Quantum free energy of a crystal with the corner-linked octahedra structure at T = 1/8

An infinite crystal has lattice vectors (2, 0, 0), (0, 2, 0) and (0, 0, 2), with A of mass 1 at (0, 0, 0) and B of mass 2 at (1, 0, 0), (0, 1, 0), (0, 0, 1). Each pair along a unit vector n has energy ½κ(n·(u − u′))² in its displacements, with κ = 2 at distance 1 and κ = 1 at distance √2. With ħ and Boltzmann's constant 1, bound W, the excess of the quantum over the classical free energy per mode.

Bounds are rounded outwards (lower ones down, upper ones up), and the gaps between them come from the printed numbers.

W is the mean of g = T ln(sinh y/y), y = 4√x, over the eigenvalues x = ω² of D, the matrix of force constants with each row divided by the mass of its site. As a sum of T ln(1 + x/ν²) over Matsubara frequencies ν, g(x) has derivatives of alternating sign. Since (a − b)² ≤ 2a² + 2b² for each spring, x is at most twice the highest ω² of one atom with the rest clamped, so x ≤ 8.

Site A has six springs of 2 to mass 2, so its own block of D has eigenvalues 4, 4, 4 and it adds to tr D² 3×4² + 6×2 = 60.
Each of the three sites B has two springs of 2 to mass 1 and eight springs of 1 to mass 2, so its own block of D has eigenvalues 1, 1, 4 and it adds to tr D² 2×1² + 4² + 2×2 + 8×1/4 = 24.

For k = 0, 1, …, the moments mₖ = ⟨xᵏ⟩ begin 1, 5/2, 11, 965/16, 2891/8, 144335/64, 14733079/1024, 23823607/256. The means of (8 − x)xᵏ begin 11/2, 9, 443/16, 969/8, 40689/64, 3741801/1024.

A Gauss, Radau or Lobatto rule replaces the spectrum by a few weighted nodes with the same moments up to order K, fixing none, one or both ends of x's range as nodes. The others are the roots of a polynomial that is orthogonal under the weight which vanishes at those ends. The rule integrates a Hermite interpolant of g, whose remainder has one sign, so rules with a node at 0 give lower bounds and the others upper bounds.
K = 1: Lobatto gives (11/16) g(0) + (5/16) g(8), so W ≥ 0.320.
   Gauss gives g(5/2), so W ≤ 0.474.
K = 2: Radau gives (19/44) g(0) + (25/44) g(22/5), so W ≥ 0.395.
   Radau gives (121/140) g(18/11) + (19/140) g(8) ≈ 0.302 + 0.139, so W ≤ 0.441.
K = 3: Lobatto gives 0.3218 g(0) + 0.59418 g(443/144) + 0.08401 g(8) ≈ 0 + 0.32491 + 0.08605, so W ≥ 0.410.
   Gauss, from the roots of 152x² − 1050x + 953, gives 0.7005 g(1.075) + 0.2995 g(5.833) ≈ 0.178 + 0.251, so W ≤ 0.429.
K = 4: Radau, from the roots of 7624x² − 61440x + 86407, gives 0.19294 g(0) + 0.57334 g(1.815) + 0.23372 g(6.244) ≈ 0 + 0.2158 + 0.2045, so W ≥ 0.4203.
   Radau, from the roots of 18248x² − 106752x + 82823, gives 0.6382 g(0.9208) + 0.31975 g(4.9293) + 0.042026 g(8) ≈ 0.1436 + 0.2400 + 0.0430, so W ≤ 0.4266.
K = 5: Lobatto, from the roots of 331292x² − 2425080x + 3001851, gives 0.1606 g(0) + 0.56853 g(1.5780) + 0.249786 g(5.74205) + 0.02107 g(8) ≈ 0 + 0.19310 + 0.20706 + 0.02158, so W ≥ 0.4217.
   Gauss, from the roots of 266736x³ − 2666200x² + 6591948x − 3239185, gives 0.4834 g(0.6522) + 0.32212 g(2.8813) + 0.19445 g(6.4621) ≈ 0.0824 + 0.1684 + 0.1739, so W ≤ 0.4247.

Gaps are relative to the last row's midpoint, W ≈ 0.424, and some odd K are skipped.
K | W ≥ | W ≤ | gap/W
6 | 0.4229 | 0.4243 | 0.33%
7 | 0.42321 | 0.42386 | 0.15%
8 | 0.42350 | 0.42379 | 0.068%
10 | 0.423631 | 0.423699 | 0.016%
12 | 0.423657 | 0.423675 | 0.0042%
These rules and 12 exact moments took 1 s. The Wigner–Kirkwood series begins 5/6 − 88/45 + 6176/567 − 52864/675 ≈ −68.55, with growing terms. Over a range of T, K = 8 gives:
T | W ≥ | W ≤
1/2 | 0.185210 | 0.185211
1/4 | 0.301989 | 0.301994
1/8 | 0.42350 | 0.42379
1/16 | 0.5230 | 0.5249
1/32 | 0.5928 | 0.5970

Doubling the mass of every B changes the moments to 1, 7/4, 25/4, 3525/128, 16523/128, …, and K = 12 then gives 0.317667 ≤ W′ ≤ 0.317674. The reduced isotopic partition-function ratio r per B has ln r = 4(W − W′)/T, so 3.39145 ≤ ln r ≤ 3.39226, where Bigeleisen and Mayer's first-order formula gives 8.00.